Rydberg blockade on a 7×4 array, at detuning Δ = 0

28 atoms sit on a square grid of spacing 1:
  1  2  3  4
  5  6  7  8
  9 10 11 12
 13 14 15 16
 17 18 19 20
 21 22 23 24
 25 26 27 28
A radius of 1.6 blockades 81 pairs. No such pair may be doubly excited. In units of half the Rabi frequency, H = −Σ σˣᵢ − Δk on the allowed configurations, where k counts excited atoms and Δ = 0. Bound the lowest energy E₀.

Bounds, including those on Hψ/ψ, ⟨k⟩ and the cliques' levels, are rounded outwards (lower ones down, upper ones up). Widths come from the printed bounds.

Keeping the blockade only inside the cliques {1,2,5,6}, {3,4}, {7,8,11,12}, {9,10,13,14}, {15,16,19,20}, {17,18}, {21,22,25,26}, {23,24,27,28} enlarges the space, which can only lower the energy. Each clique is then a superatom whose drive grows as √size, with lowest level −√4 = −2 and −√2 > −1.415, so E₀ ≥ −6×2 − 2×1.415 = −14.83.

Off-diagonal elements are ≤ 0, so E₀ ≥ min Hψ/ψ for any ψ > 0 (Barta). The N(k) configurations with k excitations leave at most F(k) atoms free to be excited. Take ψ = 0.53ᵏ. Then Hψ/ψ (last column) is lowest for an excited set that leaves the most free:
k | N | such a set | its free atoms | F | −k/0.53 − 0.53F ≥
0 | 1 | {} | {1…28} | 28 | −14.84
1 | 28 | {1} | {3,4,7…28} | 24 | −14.61
2 | 297 | {1,3} | {9…28} | 20 | −14.38
3 | 1530 | {1,3,9} | {11,12,15…28} | 16 | −14.15
4 | 4103 | {1,9,17,25} | {3,4,7,8,11,12,15,16,19,20,23,24,27,28} | 14 | −14.97
5 | 5670 | {1,3,9,17,25} | {11,12,15,16,19,20,23,24,27,28} | 10 | −14.74
6 | 3698 | {1,3,9,11,17,25} | {19,20,23,24,27,28} | 6 | −14.51
7 | 926 | {1,3,9,11,17,19,25} | {27,28} | 2 | −14.27
8 | 81 | {1,3,9,11,17,19,25,27} | {} | 0 | −15.1
So this ψ gives E₀ ≥ −15.10. From above, ψ = 0.45ᵏ weights the rows by N×0.2025ᵏ ≈ 1, 5.67, 12.2, 12.7, 6.90, 1.93, 0.255, 0.0129, 0.000229. The unrounded weights give ⟨k⟩ ≥ 2.632, so E₀ ≤ −(2/0.45)⟨k⟩ ≤ −11.69.

Now let ψ be any function of k. Barta gives E₀ ≥ −14.59 if every ratio r(k) = ψ(k+1)/ψ(k) has F(k)r(k) ≤ 14.59 − k/r(k−1). Rounding each down:
  r(0) = 14.59/28 → 0.521
  r(1) = (14.59 − 1/0.521)/24 → 0.527
  r(2) = (14.59 − 2/0.527)/20 → 0.539
  r(3) = (14.59 − 3/0.539)/16 → 0.564
  r(4) = (14.59 − 4/0.564)/14 → 0.535
  r(5) = (14.59 − 5/0.535)/10 → 0.524
  r(6) = (14.59 − 6/0.524)/6 → 0.523
  r(7) = (14.59 − 7/0.523)/2 → 0.602
and finally 14.59 − 8/0.602 ≈ 1.3 ≥ 0. This is a tridiagonal eigenproblem with squared off-diagonals (k+1)F(k) = 28, 48, 60, 64, 70, 60, 42, 16. Rayleigh's upper bound replaces F(k) by its mean (k+1)N(k+1)/N(k), giving 28, 2²×297/28 ≈ 42.4, 3²×1530/297 ≈ 46.4, 4²×4103/1530 ≈ 42.9, 5²×5670/4103 ≈ 34.5, 6²×3698/5670 ≈ 23.5, 7²×926/3698 ≈ 12.3, 8²×81/926 ≈ 5.60.

Or each excited atom brings its own factor:
atoms | neighbours | factor | true occupation ≈
1, 4, 25, 28 | 1: {2,5,6} | 0.57 | 0.23
2, 3, 26, 27 | 2: {1,3,5,6,7} | 0.57 | 0.11
5, 8, 21, 24 | 5: {1,2,6,9,10} | 0.42 | 0.07
9, 12, 17, 20 | 9: {5,6,10,13,14} | 0.57 | 0.17
13, 16 | 13: {9,10,14,17,18} | 0.42 | 0.09
6, 7, 22, 23 | 6: {1,2,3,5,7,9,10,11} | 0.42 | 0.03
10, 11, 18, 19 | 10: {5,6,7,9,11,13,14,15} | 0.57 | 0.08
14, 15 | 14: {9,10,11,13,15,17,18,19} | 0.42 | 0.04
Of the 16,334 configurations, none is worse than the first of these three:
  {5,7,13,15,21,23} excited, none free: −6/0.42 ≥ −14.286
  {5,7,13,16,21,23} excited, none free: −6/0.42 ≥ −14.286
  {5,8,13,15,21,23} excited, none free: −6/0.42 ≥ −14.286
So E₀ ≥ −14.286, against −15.10 with one factor.

Barta's and Rayleigh's bounds, each optimized separately, with parameters counted after symmetry and widths relative to the 12.0517 that driving provably gains:
  ψ(k), from the two tridiagonal eigenvalues (8 parameters): [−14.5817, −11.7344], 24%
  a factor per excited atom (8 parameters): [−14.1422, −11.9999], 18%
  × a function of k (15 parameters, 0.2 s): [−13.3876, −12.0089], 11%
  × a factor per free atom (22 parameters, 0.5 s): [−12.3286, −12.0484], 2.3%
  × pair factors at distance 2 in the blockade graph (47 parameters, 2 s): [−12.2141, −12.0496], 1.4%
  eigenvector (all 16,334 configurations): [−12.0518, −12.0517]

Eigenvectors also give E₀ ≥ −11.3194 at Δ = −0.25 and −12.859 at 0.25. By concavity in Δ, the ground state's ⟨k⟩ lies between 4(12.0517 − 11.3194) = 2.9292 and 4(12.859 − 12.0517) = 3.2292.